A wire network of seven cells at flux 1/12 per square

· · 1 2
· 3 4 ·
5 6 · ·
7 · · ·

Equal digits mark the unit squares of one cell, and thin wires follow the cells' outlines. With f = 1/12 flux quanta per square, bound the lowest eigenvalue λ of (−i d/ds − a)², where a is the vector potential along a wire and junctions are Kirchhoff. In a superconductor, λ sets the Little–Parks shift of Tc.

Bounds are rounded outwards (lower ones down, upper ones up). Percentages come from the printed bounds.

From the picture's lower left corner, the junctions are at A(3, 4), B(2, 3), C(3, 3), D(1, 2), E(2, 2), F(0, 1), G(1, 1). A ring of length P whose flux is δ from an integer costs at least (2πδ/P)². Share out each wire's kinetic energy among rings:

cells enclosed | wires | P | flux | level | share | share×level ≥
2 | AC AC′ | 4 | 1/12 | π²/576 | 1/2 | 0.0085
7 | FG FG′ | 4 | 1/12 | π²/576 | 1/2 | 0.0085
1, 2 | AB AC′ BC | 6 | 1/6 | π²/324 | 1/2 | 0.0152
1, 4 | AB AC BE CE | 6 | 1/6 | π²/324 | 1/2 | 0.0152
3, 4 | BC BD CE DE | 6 | 1/6 | π²/324 | 1/2 | 0.0152
3, 6 | BD BE DG EG | 6 | 1/6 | π²/324 | 1/2 | 0.0152
5, 6 | DE DF EG FG | 6 | 1/6 | π²/324 | 1/2 | 0.0152
5, 7 | DF DG FG′ | 6 | 1/6 | π²/324 | 1/2 | 0.0152

No wire's shares may exceed 1 in all, and each wire collects share×level from every ring through it. The phase θ is for later.

wire | cells beside it | ℓ | θ = 2πf∫x dy | share used | cost per probability
AB | 1 | 2 | −π/3 | 1 | 0.0152 + 0.0152 = 0.0304
AC | 1, 2 | 1 | −π/2 | 1 | 0.0085 + 0.0152 = 0.0237
AC′ | 2 | 3 | −2π/3 | 1 | 0.0085 + 0.0152 = 0.0237
BC | 1, 4 | 1 | 0 | 1 | 0.0152 + 0.0152 = 0.0304
BD | 3 | 2 | −π/6 | 1 | 0.0152 + 0.0152 = 0.0304
BE | 3, 4 | 1 | −π/3 | 1 | 0.0152 + 0.0152 = 0.0304
CE | 4 | 2 | −π/2 | 1 | 0.0152 + 0.0152 = 0.0304
DE | 3, 6 | 1 | 0 | 1 | 0.0152 + 0.0152 = 0.0304
DF | 5 | 2 | 0 | 1 | 0.0152 + 0.0152 = 0.0304
DG | 5, 6 | 1 | −π/6 | 1 | 0.0152 + 0.0152 = 0.0304
EG | 6 | 2 | −π/3 | 1 | 0.0152 + 0.0152 = 0.0304
FG | 5, 7 | 1 | 0 | 1 | 0.0085 + 0.0152 = 0.0237
FG′ | 7 | 3 | π/6 | 1 | 0.0085 + 0.0152 = 0.0237

The cheapest wire bounds the whole, so λ ≥ 0.0237, set by AC, AC′, FG and FG′. From above, London's trial state has constant modulus. If its phase winds (0, 0, 0, 0, 0, 0, 0) times around the cells, its loop currents 2πj obey Kirchhoff's equations, with lengths as resistances and winding − flux as the source:

4j₁ − j₂ − j₄ = −1/12
−j₁ + 4j₂ = −1/12
4j₃ − j₄ − j₆ = −1/12
−j₁ − j₃ + 4j₄ = −1/12
4j₅ − j₆ − j₇ = −1/12
−j₃ − j₅ + 4j₆ = −1/12
−j₅ + 4j₇ = −1/12

Thus j ≈ (−0.038660, −0.030498, −0.041237, −0.040808, −0.038660, −0.040808, −0.030498), and Σj×(right side) ≈ 0.021764. Times 4π², over the total length 22, this gives λ ≤ 0.03906. The windings (0, 0, 1, 0, 0, 0, 0) give the next-lowest value, 0.4091.

Solving on each wire gives an exact count. The levels below k² number Σ⌊kℓ/π⌋ plus the negative pivots of the Hermitian matrix with diagonal Σ cot kℓ and off-diagonals −Σexp(iθ)/sin kℓ.

Here every kℓ is below π, so only the pivots count.

k | pivots, A to G | count
0.1972 | 8.90, 14.1, 5.57, 14.1, 5.69, 8.14, 0.0027 | 0
0.1973 | 8.89, 14.0, 5.57, 14.0, 5.68, 8.14, −0.0017 | 1

The count gives 0.038887 ≤ λ ≤ 0.038928. The rings reach 61% of that upper bound, and London's exceeds it by 0.34%.

The three methods at this and other fields:

flux f | rings' bound, best shares | λ | London's bound | windings
1/20 | 0.00917 | 0.0140 to 0.0141 | 0.0141 | (0, 0, 0, 0, 0, 0, 0)
1/12 | 0.0254 | 0.038887 to 0.038928 | 0.0391 | (0, 0, 0, 0, 0, 0, 0)
1/10 | 0.0365 | 0.0559 to 0.0560 | 0.0563 | (0, 0, 0, 0, 0, 0, 0)
1/5 | 0.137 | 0.219 to 0.220 | 0.225 | (0, 0, 0, 0, 0, 0, 0)
3/10 | 0.175 | 0.385 to 0.386 | 0.492 | (0, 0, 1, 0, 0, 0, 0)
2/5 | 0.200 | 0.455 to 0.456 | 0.560 | (1, 0, 1, 0, 1, 0, 0)
1/2 | 0.327 | 0.474 to 0.475 | 0.555 | (0, 1, 0, 1, 0, 1, 1)